Stretching zero-point energy of thionyl chloride

Consider the 3 bonds of thionyl chloride (SMILES O=S(Cl)Cl), leaving out all other motion: 1 is O–S (1.439 Å, a = 2.19 Å⁻¹); 2 and 3 are S–Cl (2.114 Å, a = 1.45 Å⁻¹). With Δrᵢ a bond's extension and aᵢ its Morse parameter, let xᵢ = aᵢΔrᵢ ∈ ℝ, pᵢ = −i∂/∂xᵢ and yᵢ = 1 − exp(−xᵢ). Wilson's kinetic matrix and B3LYP/def2-TZVPP force constants, rounded and without couplings under 0.4%, give symmetric matrices g and f. In cm⁻¹, H = p·gp + y·fy, with

p·gp = 7.58p₁² + 2.12(p₂² + p₃²) − (p₁p₂ + p₁p₃) − 0.32p₂p₃,
y·fy = 53800y₁² + 20400(y₂² + y₃²) + 4100(y₁y₂ + y₁y₃) + 7000y₂y₃.

Bound its lowest eigenvalue E. All claims are about this model, not about experiment.

Bounds, including any figure marked "at least", are rounded outwards (lower ones down, upper ones up); within lower bounds, ε and d·η/2 are rounded up, and the bonds' energies down, while the full N is shrunk slightly. The percentages below come from the printed numbers.

Uncoupled, each bond would be a Morse oscillator with energy √(gᵢᵢfᵢᵢ) − gᵢᵢ/4, in all 636.700 + 2·207.432 = 1051.564. Since |2gᵢⱼpᵢpⱼ| ≤ ε(gᵢᵢpᵢ² + gⱼⱼpⱼ²) for ε = |gᵢⱼ|/√(gᵢᵢgⱼⱼ), and likewise for f, paying for the cross terms leaves the shares (0.75, 0.799, 0.799) of the gᵢᵢ and (0.876, 0.766, 0.766) of the fᵢᵢ. So E ≥ 516.19 + 2·162.27 = 840.73, and with one quantum in bond 2 the next level is at least 1162.72.

Completing a square with any vector field F(x) gives p·gp ≥ div F − F·g⁻¹F. Take F = N(y − η) for a matrix N with diagonal d, so that div F = Σdᵢ(1 − yᵢ), and put η = f⁻¹d/2. What remains is a quadratic form, and

E ≥ tr N − d·η/2 whenever f − Nᵀg⁻¹N ⪰ 0.

For N = diag(612.4, 196.2, 196.2) that matrix has the pivots 2600, 43.9, 26.8, and E ≥ 1004.8 − 2.38. The choice N = √(gf) makes the matrix vanish. Its trace is half the sum of the harmonic frequencies 392.6, 425.4, 1273.3, which before their rounding is at least 1045.645. It has d = (637.17, 204.24, 204.24) and η = (0.00563, 0.00379, 0.00379), whose unrounded values give d·η/2 ≤ 2.569. A rounded version that passes the test exactly is N = [637.15, 4.23, 4.23; −26.94, 204.23, 7.94; −26.94, 7.94, 204.23], which gives 1043.041.

From above, take the product of exp(−bᵢ(1 − mᵢ)xᵢ + bᵢyᵢ), with b = (84.25, 98.1, 98.1) and means ⟨y⟩ = m = (0.00564, 0.00387, 0.00387). Its energy is 524.67 (kinetic) + 524.63 (variances) + 2.61 (m·fm). Ritz's method multiplies it by polynomials in y. Each distance below is to the best opposite bound, 1043.0890 or 1043.0925, relative to the anharmonic correction 2.569.

method | bound | distance | time
N diagonal | ≥ 1002.42 | 1580% | 30 ms
N full (9 entries) | ≥ 1043.076 | 0.64% | 2 ms
degree 0 (1 function) | ≤ 1052.0 | 347% | 20 ms
degree 2 (10 functions) | ≤ 1043.26 | 6.7% | 20 ms
degree 4 (35 functions) | ≤ 1043.0962 | 0.28% | 20 ms
degree 6 (84 functions) | ≤ 1043.0925 | 0.14% | 20 ms

Temple's inequality, with the variance 0.4064 at degree 6 and the next level's bound 1162.72, gives E ≥ 1043.0890. That beats the full N. So 1043.0890 ≤ E ≤ 1043.0925 for thionyl chloride, and the uncoupled value is too high by at least 8.4.

Forcing some entries of N to zero, and maximizing its trace again, shows what the 2 kinds of pair with the largest |NᵢⱼNⱼᵢ| are worth; the loss is the fall in the lower bound. Couplings are relative to the geometric mean of the diagonal, and the correlation of the y's is the Ritz state's.

pairs | bonds | in g | in f | correlation | loss
(1,2) (1,3) | O–S, S–Cl | −0.125 | 0.062 | −0.076 | 40
(2,3) | S–Cl, S–Cl | −0.075 | 0.172 | −0.125 | 14

Gaps and ratios use the printed bounds unless stated. Intermediate decimals and uncertified values are each rounded from full precision. The final lower bound is from Temple's inequality. The rounded N that is printed proves less.